Eleven strictly correlated electrons in a dome-shaped cloud

In continuous three-dimensional space, eleven electrons have a density ρ ∝ (1 − r²/4)^(3/2) for r < 2. Pairs at distance d repel with w = exp(−d/2)/d. V is the least mean repulsion of any plan, a joint distribution of the 11 positions with density ρ.

Bounds on V are rounded outwards (lower ones down, upper ones up), and percentages come from the printed numbers unless stated otherwise.

A first bound uses only ∫r²ρ = 11·1.5 = 16.5. As Σ_{i<j} d² = 11Σ|r_i|² − |Σr_i|², the mean d² of the 55 pairs is at most (1/5)·16.5 = 3.3, and since w is falling and convex in d², V is at least 55 times w at that d²: V ≥ 12.2.

Upper bounds. The mean number N(r) within r is 1, 2, … at r = 0.616, 0.792, 0.924, 1.04, 1.14, 1.24, 1.33, 1.43, 1.54, 1.67. Cut ρ into 2200 thin shells of equal weight, deal them into 200 equally likely configurations, optimize each one's angles and rotate it at random. Placing electrons at N(r) = t, 1 + t, 2 + t, … for 0 < t < 1 gives V ≤ 15.930, the zigzag t, 2 − t, 2 + t, 4 − t, 4 + t, … gives 15.881, and annealing the deal gives 15.871 (15 s).

Lower bounds. Suppose w ≥ g = u(r) + u(r′) + Σ_{l≤L} K_l(r, r′) P_l(cos θ) at all radii and mutual angles θ, where each kernel K_l is positive semidefinite. Summed over all pairs and self-pairs, its term is a sum of squared multipole moments, which average at least those of ρ (zero for l > 0). So V ≥ 10∫ρu + ½∬ρρK₀ − ½Σ∫ρK_l(r, r). A semidefinite program finds g in 20 radial splines, and interval arithmetic checks it everywhere, lowering it slightly where needed. Gaps to the best plan are relative to its repulsion:
L | unknowns | V ≥ | gap | time | g at r = r′ = 1.2
0 | 210 | 8.589 | 46% | 4 s | 0.126
1 | 420 | 14.188 | 11% | 7 s | 0.251 + 0.198 cos θ
2 | 630 | 15.424 | 2.8% | 6 s | 0.296 + 0.265 cos θ + 0.094 P₂
3 | 840 | 15.825 | 0.29% | 7 s | 0.328 + 0.324 cos θ + 0.162 P₂ + 0.052 P₃
4 | 1050 | 15.840 | 0.20% | 11 s | 0.337 + 0.340 cos θ + 0.184 P₂ + 0.068 P₃ + 0.013 P₄
6 | 1470 | no gain | 0.20% | 14 s | 0.337 + 0.341 cos θ + 0.185 P₂ + 0.069 P₃ + 0.013 P₄
Terms of g under 0.0005 in size are left out.

So 15.840 ≤ V ≤ 15.871. What follows is uncertified. In the best plan, multipole fluctuations account for 2% of the unrounded gap (l = 0), 2% (l = 1), 7% (l = 2), 4% (l = 3) and 9% (l = 4). The rest is any other l, w − g on the plan's pairs, and discretization.

The bound's derivative approximates the Kantorovich potential v = δV/δρ; a trap −v would balance the repulsion. The last three columns are averages over the best plan, for an electron at r and for the count within r:
r | N(r) | ρ | v − v(1.8) | outward force | distance to nearest neighbour | count's variance
0.35 | 0.19 | 1.1 | 3.05 | 1.2 | 1.1 | 0.16
0.51 | 0.58 | 1.0 | 2.82 | 1.7 | 1.1 | 0.24
0.74 | 1.66 | 0.89 | 2.36 | 2.3 | 1.1 | 0.25
0.9 | 2.81 | 0.79 | 1.98 | 2.4 | 1.1 | 0.36
1 | 3.67 | 0.72 | 1.74 | 2.5 | 1.1 | 0.25
1.1 | 4.62 | 0.65 | 1.49 | 2.5 | 1.1 | 0.44
1.2 | 5.63 | 0.57 | 1.24 | 2.4 | 1.1 | 0.57
1.3 | 6.67 | 0.49 | 1.00 | 2.3 | 1.3 | 0.68
1.5 | 8.65 | 0.32 | 0.563 | 2.1 | 1.3 | 0.86
1.6 | 9.50 | 0.24 | 0.361 | 1.9 | 1.2 | 0.25
1.7 | 10.19 | 0.16 | 0.174 | 1.8 | 1.3 | 0.52
1.8 | 10.67 | 0.092 | 0 | 1.7 | 1.4 | 0.22

How closely the rounded series for g follow w at r = r′ = 1.2 (rounded and not yet lowered, they can slightly exceed it):
θ | w | L = 1 | L = 2 | L = 4 | L = 6
15° | 2.729 | 0.442 | 0.637 | 0.895 | 0.897
30° | 1.180 | 0.422 | 0.584 | 0.769 | 0.771
45° | 0.688 | 0.391 | 0.507 | 0.606 | 0.607
60° | 0.457 | 0.350 | 0.417 | 0.450 | 0.450
75° | 0.330 | 0.302 | 0.327 | 0.330 | 0.329
90° | 0.252 | 0.251 | 0.249 | 0.250 | 0.249
105° | 0.203 | 0.200 | 0.190 | 0.201 | 0.200
120° | 0.170 | 0.152 | 0.152 | 0.170 | 0.170
150° | 0.135 | 0.080 | 0.125 | 0.136 | 0.135
180° | 0.125 | 0.053 | 0.125 | 0.126 | 0.125

Each program's dual is a relaxed pair distribution. In any plan 11 + 2⟨Σ_{i<j} P_l(cos θ)⟩ is a mean square, but these distributions need to keep it nonnegative only for l ≤ L:
l | L = 1 | L = 2 | L = 4 | L = 6 | plan
1 | 0.2 | 0.2 | 0.1 | 0.1 | 0.1
2 | −40 | 0.8 | 1.2 | 1.2 | 1.2
3 | 26 | −32 | 0.6 | 0.6 | 0.6
4 | 43 | 55 | 0.8 | 0.7 | 1.5
5 | −5 | 3 | 29 | 29 | 32
6 | −10 | 29 | 18 | 17 | 14

Some of the plan's configurations, as radii and angles from the outermost, with their repulsion before rounding:
1.9 at 0°, 1.4 at 136°, 1.3 at 92°, 1.3 at 91°, 1.3 at 133°, 1.3 at 133°, 1.3 at 88°, 0.92 at 56°, 0.90 at 54°, 0.89 at 53°, 0.28 at 173°: repulsion 16.0
1.6 at 0°, 1.6 at 144°, 1.4 at 80°, 1.4 at 93°, 1.4 at 93°, 1.2 at 130°, 1.1 at 130°, 1.0 at 61°, 0.78 at 56°, 0.78 at 55°, 0.41 at 146°: repulsion 16.0
1.7 at 0°, 1.6 at 139°, 1.6 at 139°, 1.5 at 74°, 1.2 at 71°, 1.2 at 72°, 1.1 at 83°, 1.0 at 82°, 0.83 at 136°, 0.68 at 130°, 0.48 at 11°: repulsion 15.8
1.8 at 0°, 1.7 at 165°, 1.4 at 99°, 1.4 at 97°, 1.3 at 73°, 1.1 at 64°, 1.0 at 123°, 1.0 at 124°, 0.75 at 52°, 0.74 at 51°, 0.54 at 137°: repulsion 15.8
1.8 at 0°, 1.8 at 169°, 1.5 at 76°, 1.4 at 78°, 1.4 at 118°, 1.1 at 107°, 1.0 at 65°, 0.95 at 64°, 0.78 at 131°, 0.70 at 130°, 0.59 at 34°: repulsion 15.7